An interlayer exciton in a magnetic field

The carriers' planes are d = 0.2 apart, so v = 1/√(r² + 0.04). In excitonic units the relative motion in the continuum plane has H = −½∇² + V, with V = −v + 0.0003125r² for equal masses and zero pseudomomentum in a field B = 0.05. Enclose E, the second level with angular momentum m = 0.

Bounds are rounded outwards (lower ones down, upper ones up), and coefficients so as to lower each tangent and raise the parabola. Gaps and percentages come from the printed numbers.

Near 0, v ≈ 5 − 62.5r², and far out v ≈ 1/r − 0.02/r³. Since V ≥ −1/r, the Coulomb level with one node, n = 3/2, gives E ≥ −1²/(2·1.5²) = −2/9. V is convex in 1/r, so it lies above its tangent at r = 2.2, 0.0008 − 0.9944/r. Hence E ≥ 0.0008 − 0.9944²/(2·1.5²) ≥ −0.219. V is concave in r², so it lies below the parabola −0.2025 + 0.001546r² that touches at r = 7.4. Its frequency is ω = √0.003092, so E ≤ −0.2025 + 3ω ≤ −0.0356.

Some values, each from the unrounded v:
r | r·v | V | tangent | parabola
0.1 | 0.447 | −4.47 | −9.94 | −0.202
0.4 | 0.894 | −2.24 | −2.49 | −0.202
1 | 0.981 | −0.980 | −0.994 | −0.201
2 | 0.995 | −0.496 | −0.496 | −0.196
3 | 0.998 | −0.330 | −0.331 | −0.189
4 | 0.999 | −0.245 | −0.248 | −0.178
6 | 0.999 | −0.155 | −0.165 | −0.147
10 | 1.00 | −0.0687 | −0.0986 | −0.0479
20 | 1.00 | 0.0750 | −0.0489 | 0.416

Temple's E ≥ ⟨H⟩ − variance/(ρ − ⟨H⟩) needs a floor ρ under all but two levels of m = 0. The tangent at r = 5.8, with n = 5/2, gives 0.0313 − 1.121²/(2·2.5²) ≥ −0.0693. That is used as ρ.

Lehmann's and Ritz's bounds from (1 + αr)exp(−αr), with a geometric sequence of α chosen afresh in each row. The moments (uncertified) are Ritz's, and the variance is that of the mixture with the highest Temple bound. Gaps are relative to the last ⟨v⟩.
functions | first α | ratio | ⟨r⟩ | ⟨v⟩ | variance | lower | upper | gap/⟨v⟩ | seconds, given the α
2 | 0.46 | 3 | 4.54 | 0.315 | 0.0039 | −0.207 | −0.165 | 0.13 | 0.03
3 | 0.46 | 3 | 4.51 | 0.322 | 6.5e-4 | −0.1726 | −0.1658 | 0.020 | 0.03
4 | 0.5 | 2 | 4.51 | 0.320 | 3.2e-4 | −0.1694 | −0.1662 | 0.0096 | 0.04
6 | 0.6 | 1.5 | 4.28 | 0.332 | 1.2e-4 | −0.1684 | −0.1671 | 0.0039 | 0.05
9 | 0.4 | 1.5 | 4.27 | 0.332 | 1.3e-6 | −0.167146 | −0.167133 | 3.9e-5 | 0.07
13 | 0.5 | 1.3 | 4.27 | 0.332 | 1.3e-7 | −0.1671361 | −0.1671347 | 4.2e-6 | 0.1
18 | 0.2 | 1.3 | 4.27 | 0.332 | 2.0e-9 | −0.167134736 | −0.167134715 | 6.3e-8 | 0.2

So −0.167134736 ≤ E ≤ −0.167134715. Half of the variance comes from r < 0.50 with two functions, and from r < 0.95 with 18. Relative to ⟨v⟩, the earlier lower bounds fall short of the best upper one by 17% (Coulomb) and 16% (tangent).

Some low levels:
m, level | tangent | parabola | lower | upper
0, 1 | −1.466 | −0.48 | −1.01274 | −1.01272
1, 1 | −0.219 | −0.1197 | −0.21309 | −0.21307
0, 2 | −0.219 | −0.0356 | −0.16714 | −0.16713
2, 1 | −0.0693 | −0.0356 | −0.06308 | −0.06307
1, 2 | −0.0693 | 0.0114 | −0.05449 | −0.05448
0, 3 | −0.0693 | 0.0486 | −0.03604 | −0.03602
So 2p lies at least 0.0459 below 2s.